Five neutrons in the 0i13/2 shell with pairing and a quadrupole force: bounds on the lowest I = 3/2 level

Five neutrons occupy one j = 13/2 orbit, a finite basis of 14 states, as in the simplest model of ¹⁸⁷Pb on a ¹⁸²Pb core. In MeV,
H = −2 n₀ − 0.82 n₂ − 0.44 n₄ + 0.02 n₆ + 0.41 n₈ + 0.48 n₁₀ − 0.05 n₁₂,
where n_J counts the pairs of angular momentum J = 0, 2, …, 12. The pair energies are those of a quadrupole–quadrupole attraction, rounded, with a further 1 MeV of attraction for J = 0. Bound E, the lowest of the three levels with total spin I = 3/2.

Bounds are rounded outwards (lower ones down, upper ones up), and the certificate's collected terms down. Gaps and percentages come from the printed numbers.

⟨H⟩ depends only on the mean n_J ≥ 0, so minimizing it under any conditions that every state obeys bounds E from below. There are 5·4/2 = 10 pairs, so E ≥ 10·(−2) = −20. Written as a sum over pairs, I² fixes X = 6 n₂ + 20 n₄ + 42 n₆ + 72 n₈ + 110 n₁₀ + 156 n₁₂ at I(I + 1) + 5·3·j(j + 1) = 15/4 + 2925/4 = 735. These sum rules give −10.82, at n₀ = 275/52 and n₁₂ = 245/52.

The square of the rank-k multipole operator (k = 2, …, 13) can't be negative. Recoupled into pairs, it is G_k = 5 + 2 Σ R_k(J) n_J ≥ 0, with R_k(J) = −14{13/2 13/2 J; 13/2 13/2 k} (a 6j symbol). With v particles unpaired (the seniority), the quasi-spin Casimir gives n₀ = (5 − v)(11 − v)/28. The levels divide into 1 with v = 3 and 2 with v = 5, so n₀ ≤ 4/7.

Of these 13 inequalities the minimum violates seven. Each step imposes the violated one that raises the bound most. Only the closest runners-up are named, and bounds come from the unrounded minima.
1. G₁₃ ≈ 5 − 2 n₀ − 1.3 n₂ − 0.4673 n₄ − 0.0885 n₆ − 0.008 n₈ − 0.0003 n₁₀ − 3×10⁻⁶ n₁₂ is −5.58 there. Imposing G₁₃ ≥ 0 gives E ≥ −5.09, at n₀ ≈ 1.48, n₄ ≈ 4.37 and n₁₂ ≈ 4.15. In its place, n₀ ≤ 4/7 would give −5.40, G₃ (which was −8.9) would give −5.42 and G₅ (which was −9.3) would give −6.33.
2. Imposing n₀ ≤ 4/7 gives E ≥ −4.30, at n₀ = 4/7, n₂ ≈ 1.69, n₄ ≈ 3.54 and n₁₂ ≈ 4.19. In its place, G₃ (which was −1.3) would give −4.91 and G₉ (which was −1.4) would give −4.98.
3. G₃ = 5 − (48620 n₀ + 31603 n₂ + 2105 n₄ − 19994 n₆ − 16654 n₈ + 10725 n₁₀ + 17303 n₁₂)/24310 is −1.63 there. Imposing G₃ ≥ 0 gives E ≥ −3.87, at n₀ = 4/7, n₂ ≈ 0.414, n₄ ≈ 4.95 and n₁₂ ≈ 4.06.
4. G₄ = 5 + (7956 n₀ + 3519 n₂ − 2263 n₄ − 3006 n₆ + 1494 n₈ + 2349 n₁₀ − 3861 n₁₂)/3978 is −0.25 there. Imposing G₄ ≥ 0 gives E ≥ −3.84, at n₀ = 4/7, n₂ ≈ 0.613, n₄ ≈ 4.52, n₆ ≈ 0.252 and n₁₂ ≈ 4.04.
Now all 13 hold, and G₁₃ is no longer tight. For a certificate, subtract the conditions with rounded multipliers, collect terms, and give all 10 pairs the lowest coefficient:
H ≥ H − 1.01 (4/7 − n₀) − 0.408 G₃ − 0.129 G₄ − 0.00513 (X − 735)
≥ 0.5084 − 0.4320 n₀ − 0.4345 n₂ − 0.4339 n₄ − 0.4336 n₆ − 0.2874 n₈ + 0.0195 n₁₀ − 0.4347 n₁₂
≥ 0.5084 − 10·0.4347 ≥ −3.84.
Leaving out one group at a time, the linear program falls to −5.40 without the odd-rank G_k, to −4.82 without seniority and to −3.87 without the even-rank G_k.

Trial states in this sector bound E from above. The one of seniority 3, with n_J ≈ 0.57, 0.40, 0.53, 3.09, 2.10, 1.64, 1.67, gives E ≤ −0.07. One of greatest G₂, with n_J ≈ 0.01, 1.04, 1.91, 1.35, 1.90, 2.02, 1.76, gives E ≤ −0.02. The best I = 3/2 vector in 101 determinants (50 ms), with n_J ≈ 0.49, 0.35, 0.91, 2.92, 2.11, 1.36, 1.87, gives E ≤ −0.19. The best vector's excess of 3.65 MeV over −3.84 comes from the certificate's terms (multiplier times value in the unrounded state), led by 0.408·5.40 for G₃ (60%), 0.4542·1.36 for n₁₀ (17%), 0.129·3.36 for G₄ (12%), 0.1473·2.11 for n₈ (9%) and 1.01·0.0786 for (4/7 − n₀) (2%).

For O of the form a†a†a† (T1) or a†a†a (T2), the three-body terms of O†O + OO† ≥ 0 cancel, which leaves 34 matrix conditions on the n_J, of size ≤ 7. Step 4 violates 17, above all T2 at rank 19/2. That one implies 32 n₀ − 12 n₂ − 28 n₄ + 52 n₆ + 85 n₈ + 47 n₁₀ − 21 n₁₂ ≥ 0, where step 4 has −187, and this cut alone gives −3.58. With all 34, a minimum (uncertified) has n_J ≈ 0.57, 1.39, 1.95, 1.64, 0.59, 0.54, 3.32.
conditions | E ≥ | gap | time
sum rules | −10.82 | 429% | <1 ms
linear program | −3.84 | 147% | 1 ms
+ T1 | −3.58 | 137% | 20 ms
+ T2 | −2.79 | 105% | 50 ms
Gaps to the upper bound are shares of the 2.48 MeV spread of the pair energies. So −2.79 ≤ E ≤ −0.19 MeV, with the lower bound from the T2 row, whose own certificate isn't printed.

Adding ⟨H⟩ ≤ −0.19 and extremizing each n_J encloses its mean in the true lowest state.
J | linear program | + T1, T2
0 | 0.00 to 0.58 | 0.00 to 0.58
2 | 0.00 to 3.59 | 0.00 to 2.67
4 | 0.00 to 5.25 | 0.00 to 3.66
6 | 0.00 to 5.83 | 0.00 to 4.59
8 | 0.00 to 5.16 | 0.00 to 4.17
10 | 0.00 to 5.69 | 0.00 to 4.35
12 | 0.32 to 4.05 | 0.73 to 3.33